Entropy of a three-state model with anisotropic exclusions on the square lattice

Each site of the infinite square lattice is in one of the states a, b, c. Neighbours along x may not form the pair bc, and neighbours along y may not form the pairs aa, bb or cc, in either order. All allowed configurations have weight 1. Bound κ = lim Z^(1/N), where Z sums these weights on a rectangle of N sites with free boundaries. The entropy per site is ln κ.

Bounds are rounded outwards (lower ones down, upper ones up), and the gaps between them come from the printed numbers.

Let λₙ and μₙ be the growth factors of Z per row on an open strip and on a cylinder, with rows of n sites along y. Building Z column by column instead uses a matrix S that is symmetric, because the weights are mirror symmetric. Rayleigh's principle for S, with half of a strip as trial vector, gives κ^(n−m) ≥ λₙ/λₘ for odd m < n, and tr Sⁿ gives κⁿ ≤ μₙ for even n (Calkin–Wilf).

Each growth factor is the top eigenvalue of a transfer matrix T. Rows equivalent under spatial symmetry or exchanging b with c form one class. Entry (i, j) sums the weights of all rows of class j that can follow one of class i. Rows that are forbidden, or that nothing can follow, are left out.

Strip of 1, on a, b: T = [1 2; 1 1], so λ₁ = 1 + √2 ≈ 2.4142.
Strip of 2, on ab, bc: T = [3 1; 2 1], so λ₂ = 2 + √3 ≈ 3.7321. Closing it changes nothing, so μ₂ = λ₂.
Strip of 3, on aba, abc, bab, bac, bcb: T = [1 2 2 2 1; 1 2 1 1 1; 2 2 1 0 1; 2 2 0 1 0; 1 2 1 0 1] maps (25, 19, 20, 17, 16) to (153, 116, 124, 105, 99), so 116/19 ≤ λ₃ ≤ 124/20. Numerically, λ₃ ≈ 6.1442.
Cylinder of 3, on abc alone: μ₃ = 3.
Strip of 4, on abab, abac, abca, abcb, babc, bacb, bcbc: T = [3 2 1 2 2 1 1; 2 3 1 1 1 2 0; 2 2 1 2 2 2 1; 2 1 1 2 2 1 1; 2 1 1 2 2 0 1; 1 2 1 1 0 2 0; 2 0 1 2 2 0 1] maps (22, 18, 21, 18, 17, 12, 15) to (220, 178, 210, 180, 168, 121, 150), so 168/17 ≤ λ₄ ≤ 121/12. Numerically, λ₄ ≈ 9.9699.
Cylinder of 4, on abab, abac, abcb, bcbc: T = [3 2 4 1; 2 3 2 0; 2 1 4 1; 2 0 4 1] has the characteristic factor x⁴ − 11x³ + 23x² − 3x − 2, so μ₄ ≈ 8.2645.
Cylinder of 6, on ababab, ababac, ababcb, abacbc, abcabc, abcacb, abcbcb, bcbcbc: T = [3 6 6 3 0 3 6 1; 2 7 3 4 2 1 1 0; 2 3 6 2 0 3 6 1; 1 4 2 4 2 1 1 0; 0 4 0 4 3 0 0 0; 2 2 6 2 0 3 6 1; 2 1 6 1 0 3 6 1; 2 0 6 0 0 3 6 1] maps (21, 13, 18, 9, 5, 17, 16, 15) to (438, 266, 369, 188, 103, 356, 334, 312), so 266/13 ≤ μ₆ ≤ 356/17. Numerically, μ₆ ≈ 20.715.

Each eigenvalue lies between a Rayleigh quotient and the largest ratio (Tv)ᵢ/vᵢ of a positive vector (Collatz–Wielandt), and what follows uses those enclosures unrounded, or the exact values. The table takes the best m, and gives the least gap so far in ln κ over the entropy, Δ ≈ 0.495 per site.
n | m | κ ≥ | κ ≤ | gap/Δ | time
2 | 1 | 1.5458 | 1.9319 | 45% | <0.01 s
3 | 1 | 1.5953 | – | 39% | <0.01 s
4 | 3 | 1.6226 | 1.6956 | 8.9% | <0.01 s
5 | 3 | 1.6287 | – | 8.1% | <0.01 s
6 | 5 | 1.6330 | 1.6573 | 3.0% | 0.01 s
7 | 5 | 1.6342 | – | 2.8% | <0.01 s
8 | 7 | 1.6357 | 1.6471 | 1.4% | 0.09 s
9 | 7 | 1.6361 | – | 1.4% | 0.07 s
10 | 9 | 1.6369 | 1.6436 | 0.83% | 1 s
11 | 9 | 1.6371 | – | 0.80% | 1 s
12 | 11 | 1.6376 | 1.6421 | 0.55% | 12 s

Parity matters here: λ₃/λ₂ = 1.6463 exceeds κ and μ₃^(1/3) = 1.442 is below κ. The trial vector may also weight the states a, b, c along each side of the strip: (3, 5, 3) lifts √(λ₃/λ₁) from 1.5953 to 1.6388, and (2, 3, 2) lifts √(λ₅/λ₃) from 1.6287 to 1.6400. Strips and cylinders with rows along x give 1.635 ≤ κ ≤ 1.649 up to n = 8.

Altogether 1.6400 ≤ κ ≤ 1.6421, so 0.4946 ≤ ln κ ≤ 0.4960. With activities exp(∓0.2) for state a, μ₁₂ gives κ ≤ 1.5482 and κ ≤ 1.7543. By convexity, with κ ≥ 1.6400, its share ρ of the sites obeys 0.288 ≤ ρ ≤ 0.337.